Quantum energy of a crystal with the diatomic honeycomb structure at T = 1/2

An infinite planar crystal has lattice vectors (1, 1) and (−1, 2) along two unit axes at 60°, with A of mass 1 at (0, 0) and B of mass 3 at (1, 0). Each pair along a unit vector n has energy ½κ(n·(u − u′))² in its in-plane displacements, with κ = 3 at distance 1 and κ = 2 at distance √3. With ħ and Boltzmann's constant 1, bound W, the excess of the quantum over the classical mean energy per mode.

Bounds are rounded outwards (lower ones down, upper ones up), and the gaps between them come from the printed numbers.

W is the mean of g = T(y coth y − 1), y = √x, over the eigenvalues x = ω² of D, the matrix of force constants with each row divided by the mass of its site. As a sum of 2Tx/(x + ν²) over Matsubara frequencies ν, g(x) has derivatives of alternating sign. Since (a − b)² ≤ 2a² + 2b² for each spring, x is at most twice the highest ω² of one atom with the rest clamped, so x ≤ 21.

Site A has three springs of 3 to mass 3 and six springs of 2 to mass 1, so its own block of D has eigenvalues 21/2, 21/2 and it adds to tr D² 2×(21/2)² + 3×3 + 6×4 = 507/2.
Site B has three springs of 3 to mass 1 and six springs of 2 to mass 3, so its own block of D has eigenvalues 7/2, 7/2 and it adds to tr D² 2×(7/2)² + 3×3 + 6×4/9 = 217/6.

For k = 0, 1, …, the moments mₖ = ⟨xᵏ⟩ begin 1, 7, 869/12, 31693/36, 1671613/144, 69385669/432, 557345339/243. The means of (21 − x)xᵏ begin 14, 895/12, 11527/18, 990599/144, 17962975/216.

A Gauss, Radau or Lobatto rule replaces the spectrum by a few weighted nodes with the same moments up to order K, fixing none, one or both ends of x's range as nodes. The others are the roots of a polynomial that is orthogonal under the weight which vanishes at those ends. The rule integrates a Hermite interpolant of g, whose remainder has one sign, so rules with a node at 0 give lower bounds and the others upper bounds.
K = 1: Lobatto gives (2/3) g(0) + (1/3) g(21), so W ≥ 0.597.
   Gauss gives g(7), so W ≤ 0.837.
K = 2: Radau gives (281/869) g(0) + (588/869) g(869/84), so W ≥ 0.753.
   Radau gives 0.89328 g(895/168) + (281/2633) g(21) ≈ 0.60485 + 0.19122, so W ≤ 0.797.
K = 3: Lobatto gives 0.2530 g(0) + 0.69974 g(8.5862) + 0.04723 g(21) ≈ 0 + 0.6812 + 0.0846, so W ≥ 0.765.
   Gauss, from the roots of 3372x² − 53776x + 132243, gives 0.59865 g(3.0378) + 0.40135 g(12.910) ≈ 0.2553 + 0.5215, so W ≤ 0.777.
K = 4: Radau, from the roots of x² − 19.0625x + 71.4405, gives 0.14585 g(0) + 0.55660 g(5.1262) + 0.297549 g(13.9363) ≈ 0 + 0.36556 + 0.40726, so W ≥ 0.7728.
   Radau, from the roots of x² − 14.26658x + 30.26144, gives 0.5315 g(2.592) + 0.45212 g(11.674) + 0.016381 g(21) ≈ 0.1977 + 0.5480 + 0.0294, so W ≤ 0.7751.

Gaps are relative to the last row's midpoint, W ≈ 0.774, and K = 9 is skipped.
K | W ≥ | W ≤ | gap/W
5 | 0.77344 | 0.77405 | 0.079%
6 | 0.77383 | 0.77396 | 0.017%
7 | 0.773860 | 0.773892 | 0.0041%
8 | 0.7738788 | 0.7738858 | 0.00090%
10 | 0.77388170 | 0.77388214 | 5.7×10⁻⁵%
These rules and 18 exact moments took 0.2 s. The Wigner–Kirkwood series begins with about 1.166667 − 0.8046296 + 0.9315991 − 1.228405 ≈ 0.06523, with growing terms from the second on. Over a range of T, K = 8 gives:
T | W ≥ | W ≤
2 | 0.279935 | 0.279936
1 | 0.504737 | 0.504738
1/2 | 0.773878 | 0.773886
1/4 | 0.98176 | 0.98244
1/8 | 1.0997 | 1.1038

The derivatives of √x alternate too, so the K = 10 rules put the zero-point energy per mode at 1.2226 ≤ ⟨ω⟩/2 ≤ 1.2279.